Temple's bound for He₄H₃¹⁰⁺ as a piece of the triangular lattice

Nuclei 1–7, of charges 1, 2, 2, 2, 2, 1, 1, are fixed in the xy plane at (0,1), (1,0), (1,2), (3,0), (3,2), (4,1) and (6,1), with x in units of 0.6 and y in units of 0.6√3. An electron in ℝ³, at distances r₁, …, r₇ from them, has H = −½Δ − 1/r₁ − 2/r₂ − 2/r₃ − 2/r₄ − 2/r₅ − 1/r₆ − 1/r₇ in atomic units. We enclose its ground energy E from a trial function's mean ⟨H⟩ and variance σ².

Bounds are rounded outwards (lower ones down, upper ones up), and gaps come from the printed numbers. Each basis's ⟨H⟩ and Eckart's numerator are rounded up, and ρ and Eckart's denominator down.

The point group C₂v makes the sites within {2,3} and {4,5} equivalent. The distances, which the sums use unrounded, are
site | to 1 | to 2 | to 3 | to 4 | to 5 | to 6 | to 7 | others' charge/distance, summed | ⟨H⟩ in its 1s orbital
1 | 0 | 1.2 | 1.2 | 2.08 | 2.08 | 2.4 | 3.6 | 5.95 | −5.68
2 | 1.2 | 0 | 2.08 | 1.2 | 2.4 | 2.08 | 3.17 | 5.09 | −7.02
4 | 2.08 | 1.2 | 2.4 | 0 | 2.08 | 1.2 | 2.08 | 5.26 | −7.19
6 | 2.4 | 2.08 | 2.08 | 1.2 | 1.2 | 0 | 1.2 | 6.51 | −6.07
7 | 3.6 | 3.17 | 3.17 | 2.08 | 2.08 | 1.2 | 0 | 4.30 | −4.53

The ground state has no node, so the group leaves it unchanged, and all trial functions below are invariant too. If ρ is at most the next level of that symmetry, then ⟨(H−E)(H−ρ)⟩ ≥ 0, so E ≥ ⟨H⟩ − σ²/(ρ − ⟨H⟩) once ⟨H⟩ < ρ. Birman–Schwinger with N Sturmian shells on each of the 7 sites and a bounded tail certifies these floors under the first three such levels:
N | lowest | second | third | time
2 | −12.7 | −12.5 | −9.59 | 20 ms
4 | −8.55 | −7.70 | −6.30 | 20 ms
6 | −8.07 | −6.95 | −5.70 | 70 ms
8 | −8.00 | −6.83 | −5.60 | 0.2 s
12 | −7.960 | −6.781 | −5.557 | 2.3 s
So take ρ = −6.79.

As a first trial function u, add up
2e^(−3r₁²);
e^(−0.4rᵢ²) + 8e^(−3rᵢ²) for i = 2,3;
10e^(−3rᵢ²) for i = 4,5;
3e^(−0.4r₆²) + 4e^(−3r₆²);
−e^(−0.4r₇²).
With T = −½Δ and V = T − H, normalized u has ⟨T⟩ = 1.689, ⟨V⟩ = 9.269, ‖Tu‖² = 9.99, 2⟨Tu,Vu⟩ = 43.92 and ⟨V²⟩ = 97.78. So ⟨H⟩ is in [−7.580, −7.579] and σ² = ‖Hu‖² − ⟨H⟩² ≈ 9.99 − 43.92 + 97.78 − 57.45, from unrounded integrals, is at most 6.41, which gives E ≥ −7.580 − 6.41/0.789 ≥ −15.8.

Now give each site Gaussians with exponents 0.08×2.5ʲ, j = 0–31 for s, 1–10 for p, 1–6 for d and 2–4 for f, and keep their combinations of that symmetry; the interval integrals take 17 s. Temple uses the Ritz vector, and Lehmann's bound is Temple's maximized over the basis, which grows in j or in angular momentum, whichever gives the smaller σ². The split is the percentage of σ² within 0.06 of a site, from 0.06 to 0.6, and beyond 0.6 (uncertified).
basis | size | ⟨H⟩ | σ² ≤ | split | Temple | Lehmann | its gap/(−E)
s, j≤3 | 20 | −7.559 | 4.87 | 31/50/19 | −13.90 | −13.17 | 71%
s, j≤6 | 35 | −7.762 | 3.66 | 70/18/12 | −11.53 | −10.84 | 39%
s, j≤10 | 55 | −7.768 | 1.27 | 48/18/34 | −9.07 | −8.98 | 15%
sp, j≤10 | 125 | −7.935 | 0.638 | 85/4/11 | −8.50 | −8.43 | 6.2%
sp, j≤15 | 150 | −7.936 | 0.147 | 40/14/46 | −8.07 | −8.05 | 1.4%
spd, j≤15 | 222 | −7.9451 | 0.0632 | 90/2/8 | −8.000 | −7.998 | 0.67%
spd, j≤20 | 247 | −7.94519 | 0.0124 | 49/12/39 | −7.9560 | −7.9546 | 0.12%
spdf, j≤20 | 289 | −7.94554 | 0.00650 | 89/2/9 | −7.9512 | −7.9510 | 0.069%
spdf, j≤25 | 314 | −7.94554 | 0.00134 | 46/12/42 | −7.9467 | −7.9466 | 0.013%
spdf, j≤31 | 344 | −7.945546 | 0.000782 | 8/20/72 | −7.94623 | −7.94612 | 0.0072%
In the last row Temple's bound is 0.000782/1.16 ≈ 0.00067 under ⟨H⟩, and beats the Sturmian floor −7.960.

Raising the top exponent from 74506 to 7.3×10⁶ divides σ² by 5.1 and lifts Temple's bound by 0.044, while the unrounded ⟨H⟩ moves by 3×10⁻⁸. A missing cusp costs variance in proportion to (charge × ψ)² at the site. The best ψ has |ψ| = 0.21 at {1}, |ψ| = 0.67 at {2,3}, |ψ| = 0.79 at {4,5}, |ψ| = 0.31 at {6} and |ψ| = 0.026 at {7}, which, counting every site, predicts shares of 1%, 41%, 57%, 1% and <1%; within 0.06 of the sites, the row spd, j≤15 has 1%, 41%, 57%, 1% and <1%.

Leaving out some of the 344 functions moves the two unrounded bounds as follows:
left out | ⟨H⟩ rises by | Lehmann falls by
j>10 | 2.7×10⁻⁵ | 0.41
exponents up to 0.2 | 3.9×10⁻⁶ | 3.2×10⁻⁵
p | 0.0075 | 0.078
d | 0.0014 | 0.015
f | 0.00035 | 0.0036
those on {1} | 0.0014 | 0.0054
those on {2,3} | 0.063 | 0.040
those on {4,5} | 0.088 | 0.088
those on {6} | 0.0031 | 0.0086
those on {7} | 3.9×10⁻⁵ | 0.00059

The second level's floor from N = 2, −12.5, is under E itself and can't serve as ρ. With ρ = −7.7 from N = 4, Temple's last gap would be 0.0032 in place of 0.00067. Ignoring symmetry, ρ couldn't exceed the first excited level, about −7.407 (uncertified), which would widen the gap at least 2.1-fold. Lehmann's method with two levels under ρ = −5.56 gives E ≥ −7.94583. Its floor for the second level of this symmetry, with the second Ritz value, puts that level in [−6.76220, −6.76201], which is [1.18334, 1.18382] above E. By Eckart's inequality, at most (⟨H⟩ − E)/(ρ − E) ≤ 0.00029/1.15 ≤ 0.00026 of the last Ritz vector's squared norm lies outside the true state. Altogether −7.94583 ≤ E ≤ −7.945546.